A Landau-level droplet of five spin-polarized fermions at L = 38 with Gaussian repulsion: bounds from smaller clusters

Five spin-polarized fermions in the plane are restricted to one Landau level, with orbitals of angular momentum 0, 1, 2, … and total angular momentum L = 38, which leaves 540 states. A pair of relative angular momentum m (odd) has the energy V_m = (9/10)^m, as for a Gaussian potential in the lowest level. Bound the least interaction energy E.

Bounds are rounded outwards (lower ones down, upper ones up), the certificate's constant down, and the first term of each S(x) up. Gaps come from the printed numbers.

The energy is Σ V_m n_m, where n_m ≥ 0 is the mean number of pairs with that m, so conditions on the n_m bound it from below. The m of the 10 pairs sum to 5/2 times the part of L that isn't in the centre of mass, so Σ m n_m ≤ 5·38/2 = 95, a mean m ≤ 19/2. The optimum, on the convex hull of V_m, is n₉ = 7.5 and n₁₁ = 2.5, with V₉ ≈ 0.3874 and V₁₁ ≈ 0.3138, so E ≥ 7.5·0.3874 + 2.5·0.3138 → 3.69.

The guiding-centre structure factor at wave number √x is a mean square. Averaged over directions, that says S(x) = 2.5 exp(x/2) + Σ n_m L_m(x) ≥ 0, with Laguerre's L_m. With the first term rounded up, that optimum has S(0.4) ≈ 3.06 + 7.5·(−0.492) + 2.5·(−0.445) ≈ −1.7. Imposing it at 19 points up to x = 5 gives 4.01, at n₁ ≈ 1.46, n₅ ≈ 0.0927, n₁₁ ≈ 8.35 and n₁₃ ≈ 0.0969 (rounded afterwards). The rounded certificate is V_m ≥ 0.7648 − 0.0308 m + 0.239 L_m(0.3) + 0.00148 L_m(2.5) for m = 1, 3, …, 37, so E ≥ 10·0.7648 − 0.0308·95 − 0.239·2.91 − 0.00148·8.73 ≥ 4.01.

Clusters give another bound. Let e_k(M) be the least energy of k particles with angular momentum M. Any k of the five have the same energy per pair as the whole, and a mean internal M ≤ 38(k − 1)/4, so the lower convex hull of e_k over all M ≤ 38 bounds that energy. Only M near the mean are listed, but the hull also takes in the others, bounded by diagonalization or by the hull for k − 1.
k = 3, mean M ≤ 19: for M = 14 to 24, e₃ ≥ 1.5152, 1.3897, 1.3897, 1.3093, 1.1914, 1.1914, 1.1313, 1.0214, 1.0214, 0.9774, 0.8757. The hull rests on M = 18 and 21, so E ≥ (10/3)·[(2/3)·1.1914 + (1/3)·1.0214] ≥ 3.78.
k = 4, mean M ≤ 57/2: for M = 24 to 33, e₄ ≥ 2.8208, 2.7197, 2.5977, 2.5977, 2.5064, 2.4156, 2.3004, 2.3004, 2.2299, 2.1493. The hull rests on M = 26 and 30, so E ≥ (10/6)·[(3/8)·2.5977 + (5/8)·2.3004] ≥ 4.01.

From above, the best single configuration, in the orbitals 0, 8, 9, 10, 11, has n₁, n₃, …, n₁₅ ≈ 0.46, 1.60, 2.37, 1.27, 0.59, 0.52, 0.53, 0.59 and, from all its unrounded n_m, E ≤ 4.54. Diagonalization gives 0.63, 1.10, 1.04, 1.40, 1.30, 1.29, 1.20, 0.86 and E ≤ 4.22.
bound | largest matrix | E ≥ | gap/4.22 | time
pairs | 1 | 3.69 | 13% | –
pairs and S(x) | 1 | 4.01 | 5.0% | 10 ms
k = 3 | 48 | 3.78 | 10% | 20 ms
k = 4 | 351 | 4.01 | 5.0% | 0.2 s

For L = 35 to 40, the best of these methods, rerun at each L, put E in [4.29, 4.45], [4.20, 4.42], [4.11, 4.33], [4.01, 4.22], [3.93, 4.14], [3.86, 4.02].